H₄³⁺ as a trapezoid: a lower bound from the local energy, built term by term

An electron moves around these fixed nuclei, with positions (x, y, z) in bohr:
  1: charge 1 at (−1.05, 1.2, 0)
  2: charge 1 at (−1.05, −1.2, 0)
  3: charge 1 at (1.04, 2.4, 0)
  4: charge 1 at (1.04, −2.4, 0)
E is the ground-state energy. In atomic units, without the constant repulsion between the nuclei, H = −∇²/2 + V, where V is the sum over the nuclei of −(charge)/(distance from the nucleus). Write Δ for ∇².
A variational calculation with many Gaussians gives E ≈ −1.6956 (computed). The task is to prove a lower bound without a basis set.

Terms that are alike share a coefficient, and are written as sums:
  Σ is over all the nuclei
  Σ_A is over nuclei 1 and 2
  Σ_B is over nuclei 3 and 4
  Σ_K is over the pair (1, 2), 2.4 apart
  Σ_L is over the pairs (1, 3) and (2, 4), 2.4 apart
  Σ_M is over the pair (3, 4), 4.8 apart
Inside a sum, a is the electron's distance from the first nucleus and b from the second. So |∇a| = 1 and Δa = 2/a, and c = ∇a·∇b is the cosine of the angle between the directions to the two nuclei. Also r² = x² + y² + z².

The local energy of φ = exp(−S) is
  W = Hφ/φ = V + ΔS/2 − |∇S|²/2.
For any state ψ, integration by parts gives ⟨ψ|H − W|ψ⟩ = ∫|∇ψ − ψ∇φ/φ|²/2 ≥ 0, so E ≥ inf W (Barta's inequality). Here S must be finite inside the region. It may have cusps, but no kink across a surface, which would add a delta function to W. W is concave in the coefficients of S, so optimizing them is a convex problem with one constraint for each configuration, and only a few constraints are active. Adding a multiple of f to S changes W at the rate Δf/2 − ∇S·∇f. It can raise the best bound by at most its coefficient times the sum of these rates, weighted by the active constraints' Lagrange multipliers. Limits are for ε → 0⁺. Where W diverges, the constraint is that its leading coefficient is not negative, and the rates are those of that coefficient. The rates use the printed coefficients. Multipliers and optimized values are only computed. The multipliers add up to 1, apart from those where W diverges, and negligible ones are left out. “Proved” means that W ≥ the bound was verified for all configurations by interval arithmetic on boxes, with 1/r as a coordinate far away, and with each pole bounded through its coefficient. Proved bounds are rounded down, and the gaps and their percentages come from the bounds and E as printed.

Start with S = α Σ_A(a) + β Σ_B(a), a product of orbitals on all the nuclei. W's poles at the nuclei must not be negative, so α ≥ 1 and β ≥ 1. But far away all the ∇a are parallel, so |∇S|² tends to at least 16, and the best bound is only −8. S needs each cusp only near its own nucleus.

Each new term comes from a scan of simple ones, with additive constants sized from the variational calculation. Every candidate in turn is added, with all the coefficients roughly optimized, and one is picked by how close its bound comes to the computed E, with a penalty for a long formula. The other candidates shown are sampled afterwards, favouring those that gain, but leaving out any that beat it or nearly tie. Pairs of the candidates shown are tried too, though some may be skipped. A pair is kept only if it looks clearly better than those tried that include the term picked and have no tiny coefficient. The search also tries dropping a term that it added earlier, or changing any additive constant in it. These tries are reported only when they are adopted.

Round 1. About 170 candidates are tried for a term γf, including these:
  f = ln(Σ(exp(−1.2a))), for which, with m for the sum, ∇m = Σ((−1.2 exp(−1.2a))∇a), Δm = Σ((1.44 − 2.4/a) exp(−1.2a)) and Δf = Δm/m − |∇m|²/m².
  f = Σ_L(a/(1 + b)), Δf = Σ_L(2/(a(1 + b)) − 2a/(b(1 + b)²) − 2c/(1 + b)² + 2a/(1 + b)³).
  f = Σ_K(ln(5 + (a − b)²)), Δf = Σ_K(4(a − b)/(a(5 + (a − b)²)) − 4(a − b)/(b(5 + (a − b)²)) + 4(1 − c)/(5 + (a − b)²) + 8(a − b)²(c − 1)/(5 + (a − b)²)²).
  f = x²y²/(0.5 + r²)², Δf = 2x²/(0.5 + r²)² + 2y²/(0.5 + r²)² − 44x²y²/(0.5 + r²)³ + 24r²x²y²/(0.5 + r²)⁴.
  f = Σ_L(1/(5 + ab)), Δf = Σ_L(−2a/(b(5 + ab)²) − 2b/(a(5 + ab)²) − 2c/(5 + ab)² + 2a²/(5 + ab)³ + 2b²/(5 + ab)³ + 4abc/(5 + ab)³).
  f = ln(2 Σ_A(exp(−0.8a)) + Σ_B(exp(−0.8a))).
With all the coefficients optimized again:
  f | best γ | bound
  ln(Σ(exp(−1.2a))) | −0.80 | −1.81
  Σ_L(a/(1 + b)) | −1.1 | −3.66
  Σ_K(ln(5 + (a − b)²)) | −1.5 | −3.58
  x²y²/(0.5 + r²)² | no gain (meaning under about 1% of what is left to gain)
  Σ_L(1/(5 + ab)) | −18 | −2.29
  ln(2 Σ_A(exp(−0.8a)) + Σ_B(exp(−0.8a))) | −1.6 | −1.74
Keep ln(2 Σ_A(exp(−0.8a)) + Σ_B(exp(−0.8a))), so that S = α Σ_A(a) + β Σ_B(a) + γ ln(2 Σ_A(exp(−0.8a)) + Σ_B(exp(−0.8a))).
With γ = −1.61, β = 0.078 and α = 0.03, E ≥ −1.742 is proved, which leaves a gap of 0.046 to the computed E.
At the optimum, the active constraints are:
  (1) (−0.03, 0.29, 0.48), 1.4 from nucleus 1: multiplier 0.53
  (2) (−1.8, 1.2, 0), 0.75 from nucleus 1: multiplier 0.41
  (3) (0.98, 2.67, 0), 0.28 from nucleus 3: multiplier 0.06

Round 2. About 170 candidates are tried for a term δf, including these:
  f = Σ_A(√(5 + a²)), Δf = Σ_A(3/√(5 + a²) − a²/((5 + a²)√(5 + a²))).
  f = √(5 + r²), Δf = 3/√(5 + r²) − r²/((5 + r²)√(5 + r²)).
  f = Σ_L(a/(a + b)), Δf = Σ_L(2/(a(a + b)) − 2(2 + c)/(a + b)² − 2a/(b(a + b)²) + 4a(1 + c)/(a + b)³).
  f = (x³ − 3xy²)/(2 + r²)², Δf = −36x³/(2 + r²)³ + 108xy²/(2 + r²)³ + 24r²x³/(2 + r²)⁴ − 72r²xy²/(2 + r²)⁴.
  f = Σ_L((a − b)²/(a + b)²), Δf = Σ_L(4(a − b)/(a(a + b)²) − 4(a − b)/(b(a + b)²) + 4(1 − c)/(a + b)² − 4(a − b)²/(a(a + b)³) − 4(a − b)²/(b(a + b)³) + 12(1 + c)(a − b)²/(a + b)⁴).
With all the coefficients optimized again:
  f | rates at (1), (2), (3) | weighted sum | best δ | bound
  Σ_A(√(5 + a²)) | 0.42, 0.098, −1.1 | 0.20 | 0.12 | −1.726
  √(5 + r²) | 0.57, −0.43, −0.68 | 0.085 | 0.16 | −1.734
  Σ_L(a/(a + b)) | −0.087, −0.022, −0.63 | −0.093 | −0.20 | −1.732
  (x³ − 3xy²)/(2 + r²)² | 0.017, 0.080, 0.10 | 0.048 | no gain
  Σ_L((a − b)²/(a + b)²) | 0.23, 0.18, −1.6 | 0.10 | 0.0095 | −1.741
Keep Σ_A(√(5 + a²)), so that S = α Σ_A(a) + β Σ_B(a) + γ ln(2 Σ_A(exp(−0.8a)) + Σ_B(exp(−0.8a))) + δ Σ_A(√(5 + a²)).
With δ = 0.12, γ = −1.7, β = 0.08 and α = −0.071, E ≥ −1.727 is proved, which leaves a gap of 0.031.
At the optimum, the active constraints are:
  (1) (−0.3, 0, 0.1), 1.4 from nuclei 1 and 2: multiplier 0.54
  (2) (0.9, 3.13, 0), 0.74 from nucleus 3: multiplier 0.3
  (3) (−1.6, 1.1, 0), 0.56 from nucleus 1: multiplier 0.16

Round 3. About 160 candidates are tried for a term ηf, including these:
  f = Σ_L(ln(a + b)), Δf = Σ_L(2/(a(a + b)) + 2/(b(a + b)) − 2(1 + c)/(a + b)²).
  f = Σ_B(a²/(3 + a)), Δf = Σ_B(6/(3 + a) − 6a/(3 + a)² + 2a²/(3 + a)³).
  f = Σ_L(1/(a + b)), Δf = Σ_L(−2/(a(a + b)²) − 2/(b(a + b)²) + 4(1 + c)/(a + b)³).
  f = z²/(5 + r²), Δf = 2/(5 + r²) − 14z²/(5 + r²)² + 8r²z²/(5 + r²)³.
  f = ln(Σ(exp(−2a))), for which, with m for the sum, ∇m = Σ((−2 exp(−2a))∇a), Δm = Σ((4 − 4/a) exp(−2a)) and Δf = Δm/m − |∇m|²/m².
With all the coefficients optimized again:
  f | rates at (1), (2), (3) | weighted sum | best η | bound
  Σ_L(ln(a + b)) | 0.33, −0.60, −0.31 | −0.051 | −0.14 | −1.718
  Σ_B(a²/(3 + a)) | 0.92, −0.93, −0.95 | 0.066 | 0.12 | −1.721
  Σ_L(1/(a + b)) | −0.038, 0.16, 0.13 | 0.048 | 0.20 | −1.716
  z²/(5 + r²) | 0.19, 0.064, 0.11 | 0.14 | 0.017 | −1.725
  ln(Σ(exp(−2a))) | 0.61, 0.14, −1.1 | 0.20 | 0.011 | −1.724
Keep Σ_L(1/(a + b)), so that S = α Σ_A(a) + β Σ_B(a) + γ ln(2 Σ_A(exp(−0.8a)) + Σ_B(exp(−0.8a))) + δ Σ_A(√(5 + a²)) + η Σ_L(1/(a + b)).
With η = 0.2, δ = 0.106, γ = −1.69, β = 0.091 and α = −0.054, E ≥ −1.718 is proved, which leaves a gap of 0.022.
At the optimum, the active constraints are:
  (1) (−0.4, 0, 0), 1.4 from nuclei 1 and 2: multiplier 0.41
  (2) (0.8, 3.2, 0), 0.84 from nucleus 3: multiplier 0.26
  (3) (−1.76, 1.19, 0), 0.71 from nucleus 1: multiplier 0.17
  (4) (−0.2, 1.6, 0), 0.94 from nucleus 1: multiplier 0.16
  (5) (ε − 1.05, 1.2, 0), on nucleus 1: εW → α − 0.647γ − 0.172η − 1 (to three digits), multiplier 0.021

Round 4. About 160 candidates are tried for a term ζf, including these:
  f = Σ_M((a − b)⁴), Δf = Σ_M(8(a − b)³/a − 8(a − b)³/b + 24(1 − c)(a − b)²).
  f = Σ_M(1/(a + b)), Δf = Σ_M(−2/(a(a + b)²) − 2/(b(a + b)²) + 4(1 + c)/(a + b)³).
  f = Σ_K(ln(5 + (a − b)²)).
  f = Σ_M(ln(a² + b²)), Δf = Σ_M(12/(a² + b²) − 4a²/(a² + b²)² − 4b²/(a² + b²)² − 8abc/(a² + b²)²).
  f = Σ_L((a − b)⁴), Δf = Σ_L(8(a − b)³/a − 8(a − b)³/b + 24(1 − c)(a − b)²).
  f = Σ_K(ln(a + b)), Δf = Σ_K(2/(a(a + b)) + 2/(b(a + b)) − 2(1 + c)/(a + b)²).
With all the coefficients optimized again:
  f | rates at (1), (2), (3), (4), (5) | weighted sum | best ζ | bound
  Σ_M((a − b)⁴) | 0, −460, 20, −0.11, 0 | −120 | −0.000050 | −1.7124
  Σ_M(1/(a + b)) | −0.029, 0.048, 0.031, −0.031, 0 | 0.0009 | no gain
  Σ_K(ln(5 + (a − b)²)) | 0.62, −0.18, −0.12, −0.29, −0.45 | 0.13 | 0.027 | −1.7142
  Σ_M(ln(a² + b²)) | 0.45, −0.46, −0.39, 0.19, 0 | 0.029 | no gain
  Σ_L((a − b)⁴) | 24, 6.7, −56, 12, −56 | 2.8 | no gain
  Σ_K(ln(a + b)) | 0.35, −0.28, −0.14, −0.064, 0.42 | 0.045 | 0.036 | −1.7154
Keep Σ_M((a − b)⁴), so that S = α Σ_A(a) + β Σ_B(a) + γ ln(2 Σ_A(exp(−0.8a)) + Σ_B(exp(−0.8a))) + δ Σ_A(√(5 + a²)) + η Σ_L(1/(a + b)) + ζ Σ_M((a − b)⁴).
With ζ = −0.00005, η = 0.18, δ = 0.124, γ = −1.69, β = 0.088 and α = −0.061, E ≥ −1.7128 is proved, which leaves a gap of 0.017.
At the optimum, the active constraints are:
  (1) (−0.1, 0.7, 1.3), 1.7 from nucleus 1: multiplier 0.35
  (2) (−1.7, 1.4, 0), 0.68 from nucleus 1: multiplier 0.26
  (3) (−0.1, 0, 0), 1.5 from nuclei 1 and 2: multiplier 0.24
  (4) (−0.1, 1.5, 0), 1.0 from nucleus 1: multiplier 0.1
  (5) (1.1, 3.5, 0), 1.1 from nucleus 3: multiplier 0.05
  (6) (ε − 1.05, 1.2, 0), on nucleus 1: εW → α − 0.647γ − 0.172η − 1 (to three digits), multiplier 0.22

Round 5. About 150 candidates are tried for a term κf, including these:
  f = Σ_K(ln(2 + (a − b)²)), Δf = Σ_K(4(a − b)/(a(2 + (a − b)²)) − 4(a − b)/(b(2 + (a − b)²)) + 4(1 − c)/(2 + (a − b)²) + 8(a − b)²(c − 1)/(2 + (a − b)²)²).
  f = ln(0.5 Σ_A(exp(−2a)) + Σ_B(exp(−2a))).
  f = √(5 + r²).
  f = √(2 + r²), Δf = 3/√(2 + r²) − r²/((2 + r²)√(2 + r²)).
  f = Σ_B(ln(1 + a)), Δf = Σ_B(2/(a(1 + a)) − 1/(1 + a)²).
One more from the sample is left out, because its weighted sum of rates is unreliable.
With all the coefficients optimized again:
  f | rates at (1), (2), (3), (4), (5), (6) | weighted sum | best κ | bound
  Σ_K(ln(2 + (a − b)²)) | 0.28, −0.45, 1.2, −0.41, −0.20, −0.62 | 0.082 | no gain
  ln(0.5 Σ_A(exp(−2a)) + Σ_B(exp(−2a))) | 1.3, −0.17, 0.87, 0.33, 1.2, −2.0 | 0.27 | 0.020 | −1.7097
  √(5 + r²) | 0.040, −0.51, 0.69, 0.33, −1.0, 0 | 0.03 | 0.048 | −1.7111
  √(2 + r²) | −0.0012, −0.65, 1.1, 0.37, −1.2, 0 | 0.072 | 0.016 | −1.7118
  Σ_B(ln(1 + a)) | −0.034, −0.37, 0.26, 0.45, −0.60, 0 | −0.031 | −0.081 | −1.7110
Keep ln(0.5 Σ_A(exp(−2a)) + Σ_B(exp(−2a))), so that S = α Σ_A(a) + β Σ_B(a) + γ ln(2 Σ_A(exp(−0.8a)) + Σ_B(exp(−0.8a))) + δ Σ_A(√(5 + a²)) + η Σ_L(1/(a + b)) + ζ Σ_M((a − b)⁴) + κ ln(0.5 Σ_A(exp(−2a)) + Σ_B(exp(−2a))).
With κ = 0.02, ζ = −0.00005, η = 0.17, δ = 0.13, γ = −1.768, β = 0.0816 and α = −0.074, E ≥ −1.7103 is proved, which leaves a gap of 0.015.

In all, S = −0.074 Σ_A(a) + 0.0816 Σ_B(a) − 1.768 ln(2 Σ_A(exp(−0.8a)) + Σ_B(exp(−0.8a))) + 0.13 Σ_A(√(5 + a²)) + 0.17 Σ_L(1/(a + b)) − 0.00005 Σ_M((a − b)⁴) + 0.02 ln(0.5 Σ_A(exp(−2a)) + Σ_B(exp(−2a)))
gives E ≥ −1.7103. The gap is 0.87% of the binding energy, −E.